The quadrupole moment Θ_xx of 6-thioguanine from density matrices under an energy cap

6-Thioguanine, C₅H₅N₅S, has the SMILES Nc1nc2[nH]cnc2c(=S)[nH]1, whose order numbers its heavy atoms. It is held planar, with these (y, z) in Å: N1 (0.41, −2.87), C2 (0.15, −1.53), N3 (1.15, −0.68), C4 (0.72, 0.60), N5 (1.51, 1.72), C6 (0.66, 2.81), N7 (−0.60, 2.47), C8 (−0.60, 1.09), C9 (−1.67, 0.17), S10 (−3.28, 0.41), N11 (−1.17, −1.16), H on N1 (1.38, −3.15), H on N1 (−0.31, −3.57). The other hydrogens lie on the outer bisectors, with N–H = 1.01 Å and C–H = 1.09 Å. Ĥ is the Coulomb Hamiltonian of 8 of its 14 valence π electrons (78 electrons in all are frozen) in 8 orbitals: π₄² π₅² π₆² π₇² of Hartree–Fock (RHF) in 6-31G, and the 4 virtual π combinations closest to the STO-3G space. Its rounded integrals define a finite-basis problem, not the continuum one. Energies are in mEh, with totals counted from E(RHF) = −861.779 Eh. The Fock levels are π₄ −458 (37% on N1), π₅ −421 (34% on N5), π₆ −370 (29% on S10), π₇ −284 (41% on S10), π₈ 148 (39% on C9), π₉ 187 (40% on C2), π₁₀ 276 (34% on C6) and π₁₁ 390 (28% on C8). Percentages are uncertified weights of orbitals on atoms and, below, of vectors in excitations i → a of the RHF determinant (only the largest are listed).

ψ is the lowest of 1764 ¹A′ states (in Cs), and A is the quadrupole moment Θ_xx, ½Σq(3x² − r²) over all charges q, about the centre of nuclear charge (in ea₀²). Operators are projected on these states. Enclose ⟨A⟩ in ψ by semidefinite programs over the 1108 elements of the one- and two-electron density matrices, given the electron number N, the spin S and an upper bound U on the energy. Bounds are rounded outwards. Widths are taken from the printed bounds; other table entries, intermediate steps and diagnostics use unrounded values.

The one-electron matrix of A has the rounded eigenvalues 1.27, 2.57, 4.13, 5.9, 8.4, 10.81, 12.58, 13.56, and the nuclei and frozen electrons add −74.98. Filling the unrounded ones from either end with 4 pairs gives A₋ = −47.3 ≤ A ≤ A₊ = 15.8. Shell by shell, RHF gives −74.983 (nuclei and frozen electrons) + 2×10.666 (π₄) + 2×5.935 (π₅) + 2×8.917 (π₆) + 2×7.974 (π₇) ≈ −8.00. Every state has ⟨O†O⟩ ≥ 0 for O ~ aa (D), a†a† (Q) and a†a (G), and ⟨O†O + OO†⟩ ≥ 0 for aaa (T1). For O ~ a†a that keep its spin and spatial symmetry, the eigenstate ψ also obeys 28 Brillouin equations ⟨[Ĥ, O]⟩ = 0 (B) and, being the lowest, stability, ⟨[O†, [Ĥ, O]]⟩ ≥ 0 (St). So ⟨A⟩ lies between the extremes of A over all density matrices that pass these tests and have ⟨Ĥ⟩ ≤ U; no gap is needed. With U = −49.33, from full CI, verified dual solutions give these intervals, whose widths are in units of 0.348, the distance from RHF's −7.998 to the uncertified true −8.346:
conditions | largest block | seconds | energy ≥ | ⟨A⟩ | width
D and occupations ≤ 2 | 36 | 1.3 | −1546 | [−43.8, 15.8] | 170
DQ | 36 | 1.6 | −558 | [−22.6, −1.3] | 61
DQG | 64 | 3.7 | −63 | [−11.6, −5.7] | 17
DQG + B | 64 | 2.9 | −63 | [−9.7, −7.6] | 6.0
DQG + T1 | 168 | 8.1 | −52.8 | [−9.9, −6.9] | 8.6
DQG + T1 + B | 168 | 7.7 | −52.8 | [−8.92, −7.95] | 2.8

B removes 64% of the DQG width. It cannot raise the energy bound, since the relaxed set is closed under orbital rotations. T1 takes the distance from that bound to U from 13.67 to 3.47, for which a square-root law predicts a width of 5.9×√(3.47/13.67) ≈ 3.0; it is 3. Keeping occupations between 0 and 2, DQG + B gives [−10.2, −7.3] without D, [−9.9, −7.4] without Q and [−21.3, −5.0] without G.

On states of this N and S, with the squares O†O sorted by O's spin, the DQG certificates read, with rounded multipliers, A + 11.6 ⪰ 0.110(U − Ĥ) + squares, whose mean in ψ includes 52% from singlet G, 19% from triplet G and 13% from singlet D; and −5.7 − A ⪰ 0.105(U − Ĥ) + squares, whose mean in ψ includes 45% from singlet G, 22% from triplet G and 15% from singlet Q. DQG's extreme one-electron density matrices (uncertified) differ most in:
element | of A | at the minimum | in ψ | at the maximum
π₆–π₈ | 2.59 | −0.144 | −0.025 | 0.067
π₄–π₉ | 3.16 | −0.117 | 0.008 | 0.085
π₇–π₈ | 1.75 | −0.126 | −0.049 | 0.050
π₇–π₁₀ | 2.49 | −0.080 | −0.003 | 0.087
The minimum has |⟨[Ĥ, O]⟩| = 120 for the rotation of π₄ into π₉, and a violated doublet T1 condition, led by a(π₅) a(π₅) a(π₁₁). The maximum has |⟨[Ĥ, O]⟩| = 110 for the rotation of π₄ into π₉, and a violated doublet T1 condition, led by a(π₅) a(π₅) a(π₁₀).

Looser caps give these intervals, beside the extremes over genuine states under the same cap:
cap U | all ¹A′ states (uncertified) | DQG | DQG + B | DQG + B + St
none | – | [−47.3, 15.8] | [−41.3, 6.0] | [−27.4, 0.6]
0 (RHF) | [−14.0, −3.0] | [−15.0, −2.5] | [−11.3, −6.5] | [−11.3, −6.5]
−47.0 (CISD) | [−9.6, −7.1] | [−11.8, −5.4] | [−9.8, −7.5] | [−9.8, −7.5]
−49.33 (full CI) | [−8.41, −8.28] | [−11.6, −5.7] | [−9.7, −7.6] | [−9.7, −7.6]

Under the RHF cap, DQG + B gives a narrower interval than perfect knowledge of which density matrices belong to states would. With no cap, B and St leave 44% of DQG's interval, and B alone 75%. Every interval contains the RHF value, −7.998, so the direction of the correlation shift is not decided. ⟨A⟩ is negative, as DQ is the first to prove.